The electric field gradient at B in BAs from energy bounds alone

BAs has a bond of 1.76 Å, with z pointing from B to As. Ĥ is the Coulomb Hamiltonian of 8 electrons (30 more are frozen) in 8 orbitals: 8σ² 9σ² 4π⁴ of Hartree–Fock (RHF) in cc-pVTZ, and the span of their 4 most occupied MP2 natural virtuals. Its rounded integrals define a finite-basis problem, not the continuum one. Energies are in mEh, with totals counted from E(RHF) = −2258.742 Eh. The Fock levels are 8σ −807 (66% on As), 9σ −470 (61% on As), 4π −330 (61% on As), 10σ −1 (70% on B), 5π 129 (60% on B) and 11σ 427. Percentages are uncertified weights of orbitals on atoms and, below, of vectors in excitations i → a of the RHF determinant (only the largest are listed).

ψ is the lowest of 492 ¹A₁ states (in C₂v), and A is the electric field gradient at B, Σq(3z² − r²)/r⁵ over all other charges q, about that nucleus (in a.u.). Operators are projected on these states. Enclose ⟨A⟩ in ψ from the concavity of the lowest energy of Ĥ + λA, using a sharp floor under the second level and these trial states, found anew at each λ in fixed orbitals: configuration interaction truncated by excitation rank. Bounds are rounded outwards. Widths are taken from the printed bounds; other table entries, intermediate steps and diagnostics use unrounded values.

As exceptions, the worked example's bounds on ⟨A⟩, its δ, each λ* and ratios quoted in the text come from the printed numbers. The Ritz bound U is rounded up, and Temple's L down.

Shell by shell, RHF gives 0.26870 (nuclei and frozen electrons) − 2×0.09416 (8σ) − 2×0.01348 (9σ) + 4×0.08099 (4π) ≈ 0.3774. A's spectrum lies between A₋ = −1.25 and A₊ = 1.7. With ψ as a trial state, the lowest ¹A₁ level of Ĥ + λ(A − 0.38) obeys E₀(λ) ≤ E₀(0) + λ(⟨A⟩ − 0.38). So ⟨A⟩ is enclosed by a Ritz bound U ≥ E₀(0) and Temple's L = E − σ²/(β − E) ≤ E₀(±λ), where E and σ are a trial state's mean energy and spread. β is the second level (at λ = 0, 79% 4π² → 10σ²) rounded down, and is proved by an untimed Cholesky factorization after lifting the lowest state. λ is in mEh per a.u.

CISDTQ5 (441 functions) has U = −124.13. At λ = 100, L = −131.541 − 25.902²/(−53 + 131.541) ≈ −140.09, so ⟨A⟩ ≥ 0.38 + (−140.09 + 124.13)/100 ≈ 0.22. At λ = −100, L = −126.271 − 29.261²/(72 + 126.271) ≈ −130.59, so ⟨A⟩ ≤ 0.38 + (−124.13 + 130.59)/100 ≈ 0.45.
λ | E | σ | β | L | ⟨A⟩
−500 | −208.34 | 28.9 | −47 | −213.52 | ≤ 0.56
−200 | −136.46 | 30.4 | 56 | −141.27 | ≤ 0.47
−100 | −126.27 | 29.3 | 72 | −130.59 | ≤ 0.45
−50 | −124.12 | 28.4 | 70 | −128.29 | ≤ 0.47
−20 | −123.86 | 27.9 | 55 | −128.21 | ≤ 0.59
0 | −124.13 | 27.5 | 40 | −128.75 | –
20 | −124.78 | 27.2 | 23 | −129.78 | ≥ 0.09
50 | −126.50 | 26.6 | −4 | −132.30 | ≥ 0.21
100 | −131.54 | 25.9 | −53 | −140.09 | ≥ 0.22
200 | −158.48 | 13.5 | −155 | −210.61 | ≥ −0.06
500 | −527.44 | 17.6 | −510 | −545.30 | ≥ −0.47

Summed over excited states, the uncertified curvature −E₀″(0) is χ = 2×0.203²/215 (51% 9σ → 10σ) + 2×0.0606²/374 (58% 4π² → 5π²) + 2×0.251²/414 (37% 4π → 5π) + 2×0.130²/505 (27% 9σ 4π → 10σ 5π) + … ≈ 0.000944. If the uncertainty δ = U − L(0) = 4.62 and χ stayed constant, ±λ would give a width of 2δ/λ + χλ, which is least, 0.19, at λ* = √(9.24/0.000944) ≈ 99. Of the actual 0.23, rounding aside, about 54% comes from the errors of L, 43% from curvature and the rest from the error of U.

For each trial space, trying round λ in a range set by λ*, the excitation gap and A's spread, and with the width in units of 0.0196, the distance from RHF's 0.3774 to the uncertified true 0.3578:
trial | dimension | ms each | δ | λ* | best λ tried | lower | upper | width
RHF | 1 | <0.1 | 2900 | 2500 | 20, −200 | A₋ | A₊ | 150
CISD | 51 | 0.2 | 160 | 580 | 100, −500 | A₋ | 1.2 | 120
CISDT | 159 | 0.7 | 120 | 500 | 100, −500 | A₋ | 0.8 | 100
CISDTQ | 333 | 3 | 15 | 180 | 100, −200 | −0.12 | 0.50 | 32
CISDTQ5 | 441 | 6 | 4.6 | 99 | ±100 | 0.22 | 0.45 | 12
CISDTQ56 | 485 | 7 | 0.21 | 21 | ±20 | 0.335 | 0.377 | 2.1

From CISDTQ5 to CISDTQ56, δ shrinks 22-fold and the width 5.5-fold. ⟨A⟩ is positive, as CISDTQ5 is the first to prove. Of the uncertified shift, −0.0196, changes of occupation (chiefly 8σ −0.018, 9σ −0.133, 4π −0.186, 10σ +0.126 and 5π +0.194) supply −0.0065. The other −0.0131 is off-diagonal, A_pq times the density matrix, with its largest terms from 8σ–10σ (2×0.153×(−0.0801) ≈ −0.025), 4π–5π (4×0.170×(−0.0138) ≈ −0.0094) and 9σ–10σ (2×0.0495×0.0797 ≈ 0.0079).

Varying B–As, with new orbitals but λ kept near its best value above, CISDTQ56 gives:
B–As | RHF value | β − U | δ | λ | lower | upper
1.50 Å | 0.568 | 211 | 0.074 | ±10 | 0.508 | 0.536
1.76 Å | 0.377 | 164 | 0.21 | ±20 | 0.335 | 0.377
2.10 Å | 0.24 | 97 | 0.49 | ±50 | 0.236 | 0.298
2.40 Å | 0.17 | 70 | 0.45 | 20, −50 | 0.193 | 0.250
2.80 Å | 0.128 | 44 | 0.58 | 20, −50 | 0.144 | 0.212

So ⟨A⟩ falls at each step up to 2.10 Å.